Delsarte–Yudin and Cohn–Woo three-point bounds for 34 particles on the sphere S⁶ with the Coulomb repulsion 1/r

N = 34 classical particles lie on the unit sphere in ℝ⁷, and r is the chord between two. The energy E sums 1/r over all 561 pairs, and E₀ is its minimum.

Bounds are rounded outwards (lower ones down, upper ones up). The percentages that pairs and triples leave or close come from the printed bounds.

With t = x·y = 1 − r²/2, a pair has f(t) = 1/(2 − 2t)^(1/2). The zonal polynomials of S⁶ are P₁ = t, P₂ = (7t² − 1)/6, P₃ = (3t³ − t)/2, P₄ = (33t⁴ − 18t² + 1)/16, … By the addition theorem, each structure factor S_k = 1 + (1/17) Σ_pairs P_k(t) is a sum of squares. For h = Σ c_k P_k,
E = 578 c₀ − 17 h(1) + Σ_pairs (f − h) + 17 Σ_(k≥1) c_k S_k,
so E₀ ≥ 578 c₀ − 17 h(1) if h ≤ f and c₁, c₂, … ≥ 0.

Where should h touch f? The uniform moments are ⟨t^j⟩ = 0, 1/7, 0, 1/21, … If S₁ to S_m vanished, a particle's 33 partners would have Σ t^j = 34⟨t^j⟩ − 1 = −1, 27/7, −1, 13/21, … up to j = m. Rule m, the Gauss or Radau quadrature for these sums, puts w partners at each root t of a polynomial. As f's derivatives are nonnegative, its Hermite interpolant there is an h ≤ f. Each has c_k ≥ 0, and proves E₀ ≥ 17 Σ w f. The last column is the rule's own 1 + Σ w P_(m+1)(t), which no real configuration can make negative. All entries are calculated from the unrounded t and w.
m | polynomial | t (w) | f(t) | lower bound | S_(m+1)
1 | 33t + 1 | −1/33 (33) | 0.6966 | 390.8 | −4.5
2 | (t + 1)(56t − 5) | −1 (3.62), 0.089 (29.38) | 0.5000, 0.7410 | 400.83 | −3.9
3 | 91t² + 21t − 10 | −0.466 (12.5), 0.236 (20.5) | 0.5839, 0.8088 | 405.942 | 0.073
At m = 4 the rule needs w = −0.084 at t = −1. Rule 3 has S₅ = 2.2, S₆ = 1.6, S₇ = 0.19, S₈ = 0.78, S₉ = 1.3, and nothing negative up to k = 16, so by duality those degrees add nothing.

For an explicit h of degree 3, round the nodes to −0.45, −0.45, 0.25, 0.25 (doubled where h is tangent). Calculated unrounded and shown to 6 decimals, f's divided differences are
order 0: 0.58722, 0.58722, 0.816497, 0.816497
order 1: 0.20249, 0.327538, 0.544331
order 2: 0.17864, 0.309705
order 3: 0.187236
h = 0.58722 + 0.20249(t + 0.45) + 0.17864(t + 0.45)² + 0.187236(t + 0.45)²(t − 0.25)
= 0.705036 + 0.359053t + 0.300343t² + 0.187236t³
= 0.747943 + 0.421465 P₁ + 0.257437 P₂ + 0.124824 P₃.
Here f − h = (t + 0.45)²(t − 0.25)² f⁽⁴⁾(ξ)/24 ≥ 0, h(1) = 1.55167 and E₀ ≥ 405.93.

Could real particles follow rule 3? Call its shells A, B. The polynomials ℓ_a = Σ ℓ_ak P_k that are 1 on shell a and 0 on the others are 0.3356 − 1.4245 P₁, 0.6644 + 1.4245 P₁. Sums of their products would be uniform averages, so a pair in shell c, at t, would carry 34 Σ ℓ_ak ℓ_bk P_k(t)/n_k − ℓ_a(1)δ_bc − ℓ_b(1)δ_ac triangles with the other sides a and b, where n_k = 1, 7 counts harmonics. The table uses the unrounded t and ℓ.
ab on c | Gram determinant | count
AA on A | 0.145 | 1.411
AB on A | 0.612 | 10.089
BB on A | 0.62 | 10.41
AA on B | 0.612 | 6.152
AB on B | 0.62 | 6.348
BB on B | 0.86 | 13.151
The counts aren't all integers. About one particle, each of its B partners would see others at azimuthal cosines −0.553 (×6.348), 0.191 (×13.151), so (from the unrounded values) their structure factors on S⁵ would start 0, 0, 0.03, 0.75, 2.26, 1.01.

For three distinct particles x, y, z let u = x·y, v = x·z, p = y·z − uv and q = (1 − u²)(1 − v²). The zonal polynomials of the azimuths about x become Q₀ = 1, Q₁ = p, Q₂ = (6p² − q)/5, Q₃ = (8p³ − 3pq)/5, Q₄ = (80p⁴ − 48p²q + 3q²)/35, Q₅ = (24p⁵ − 20p³q + 3pq²)/7, … Averaged over triples, M_k[i, j] = 32⟨u^i v^j Q_k⟩ + ⟨u^(i+j) (1 − u²)^k⟩ is positive semidefinite, by the same addition theorem, and the Gram determinant requires q ≥ p². A semidefinite program adds this up to total degree D, and interval arithmetic verifies its bound.
D | moments | nearest shells t (w) with w > 0.06, uncertified | lower bound | seconds
6 | 22 | −0.47 (12.5), 0.24 (20.5) | no gain | 0.08
8 | 40 | −0.47 (12.5), 0.24 (20.5) | no gain | 0.2
10 | 66 | −0.47 (12.5), 0.24 (20.5) | no gain | 0.5
12 | 101 | −0.47 (12.5), 0.24 (20.5) | no gain | 1.1

The best of 1000 numerical descents has, numerically, 4 kinds of site (12 + 12 + 9 + 1), with t from −0.548 to 0.342. Its verified energy gives 405.942 ≤ E₀ ≤ 406.134. Random positions average 427.43, so the correlation energy (the amount that the upper bound saves) is 21.30. Pairs alone leave 0.90% of the correlation energy. Triples close 0% of that at D = 6, 0% at D = 8, 0% at D = 10 and 0% at D = 12, leaving 0.90%.